Supersymmetric fermions on a graph of seven sites and 13 bonds

Spinless fermions may not occupy both ends of a bond, and the bonds are 1–2, 1–3, 1–4, 1–5, 2–4, 2–6, 2–7, 3–4, 3–5, 3–7, 4–5, 5–7, 6–7. Pᵢ projects on the states with all neighbours of i empty, and H = Σᵢ λᵢ²Pᵢ + Σ λᵢλⱼ(Pᵢc†ᵢcⱼPⱼ + h.c.), the second sum over bonds. Find the lowest eigenvalue E₀, and the particle numbers N at which it occurs, for
  (a) λ = (3, 1, 3, 3, 3, 3, 1)
  (b) λ = (3, 2, 3, 3, 3, 3, 2)
  (c) λ = (2, 1, 2, 1, 1, 1, 1)
  (d) λ = (1, 2, 1, 1, 1, 2, 2)

(a) Q = Σ λᵢcᵢPᵢ has Q² = 0 and QQ† + Q†Q = H. So H ≥ 0, and Q pairs every state of positive energy with one of the other parity. Counting configurations by N gives Witten's index 1 − 7 + 8 = 2, so E₀ = 0. With kets listing the occupied sites, created in ascending order, Q|i⟩ = λᵢ|∅⟩ and
  Q|16⟩ = −3|1⟩ + 3|6⟩; Q|17⟩ = −|1⟩ + 3|7⟩; Q|23⟩ = −3|2⟩ + |3⟩; Q|25⟩ = −3|2⟩ + |5⟩; Q|36⟩ = −3|3⟩ + 3|6⟩; Q|46⟩ = −3|4⟩ + 3|6⟩; Q|47⟩ = −|4⟩ + 3|7⟩; Q|56⟩ = −3|5⟩ + 3|6⟩
On N = 1 to 2, Q has the ranks 1, 6, whatever the λ, as rescaling each ket by the product of its λᵢ shows. A sector has as many zero-energy states as configurations, minus the ranks of Q into it and out of it. At N = 2 the number of zero-energy states is 8 − 6 = 2, such as |16⟩ − 3|17⟩ − |46⟩ + 3|47⟩. On that state Q gives the coefficients −3 + 3 on |1⟩, 3 − 3 on |4⟩, 3 − 3 on |6⟩, −9 + 9 on |7⟩, and Q† finds no free site. All these sums vanish. So E₀ = 0, and it occurs only at N = 2.

(b) Now
  Q|16⟩ = −3|1⟩ + 3|6⟩; Q|17⟩ = −2|1⟩ + 3|7⟩; Q|23⟩ = −3|2⟩ + 2|3⟩; Q|25⟩ = −3|2⟩ + 2|5⟩; Q|36⟩ = −3|3⟩ + 3|6⟩; Q|46⟩ = −3|4⟩ + 3|6⟩; Q|47⟩ = −2|4⟩ + 3|7⟩; Q|56⟩ = −3|5⟩ + 3|6⟩
On N = 1 to 2, Q has the ranks 1, 6. At N = 2 the number of zero-energy states is 8 − 6 = 2, such as 2|16⟩ − 3|17⟩ − 2|46⟩ + 3|47⟩. On that state Q gives the coefficients −6 + 6 on |1⟩, 6 − 6 on |4⟩, 6 − 6 on |6⟩, −9 + 9 on |7⟩, and Q† finds no free site. All these sums vanish. So E₀ = 0, and it occurs only at N = 2.

(c) Now
  Q|16⟩ = −|1⟩ + 2|6⟩; Q|17⟩ = −|1⟩ + 2|7⟩; Q|23⟩ = −2|2⟩ + |3⟩; Q|25⟩ = −|2⟩ + |5⟩; Q|36⟩ = −|3⟩ + 2|6⟩; Q|46⟩ = −|4⟩ + |6⟩; Q|47⟩ = −|4⟩ + |7⟩; Q|56⟩ = −|5⟩ + |6⟩
On N = 1 to 2, Q has the ranks 1, 6. At N = 2 the number of zero-energy states is 8 − 6 = 2, such as |16⟩ − |17⟩ − 2|46⟩ + 2|47⟩. On that state Q gives the coefficients −1 + 1 on |1⟩, 2 − 2 on |4⟩, 2 − 2 on |6⟩, −2 + 2 on |7⟩, and Q† finds no free site. All these sums vanish. So E₀ = 0, and it occurs only at N = 2.

(d) Now
  Q|16⟩ = −2|1⟩ + |6⟩; Q|17⟩ = −2|1⟩ + |7⟩; Q|23⟩ = −|2⟩ + 2|3⟩; Q|25⟩ = −|2⟩ + 2|5⟩; Q|36⟩ = −2|3⟩ + |6⟩; Q|46⟩ = −2|4⟩ + |6⟩; Q|47⟩ = −2|4⟩ + |7⟩; Q|56⟩ = −2|5⟩ + |6⟩
On N = 1 to 2, Q has the ranks 1, 6. At N = 2 the number of zero-energy states is 8 − 6 = 2, such as |16⟩ − |17⟩ − |46⟩ + |47⟩. On that state Q gives the coefficients −2 + 2 on |1⟩, 2 − 2 on |4⟩, 1 − 1 on |6⟩, −1 + 1 on |7⟩, and Q† finds no free site. All these sums vanish. So E₀ = 0, and it occurs only at N = 2.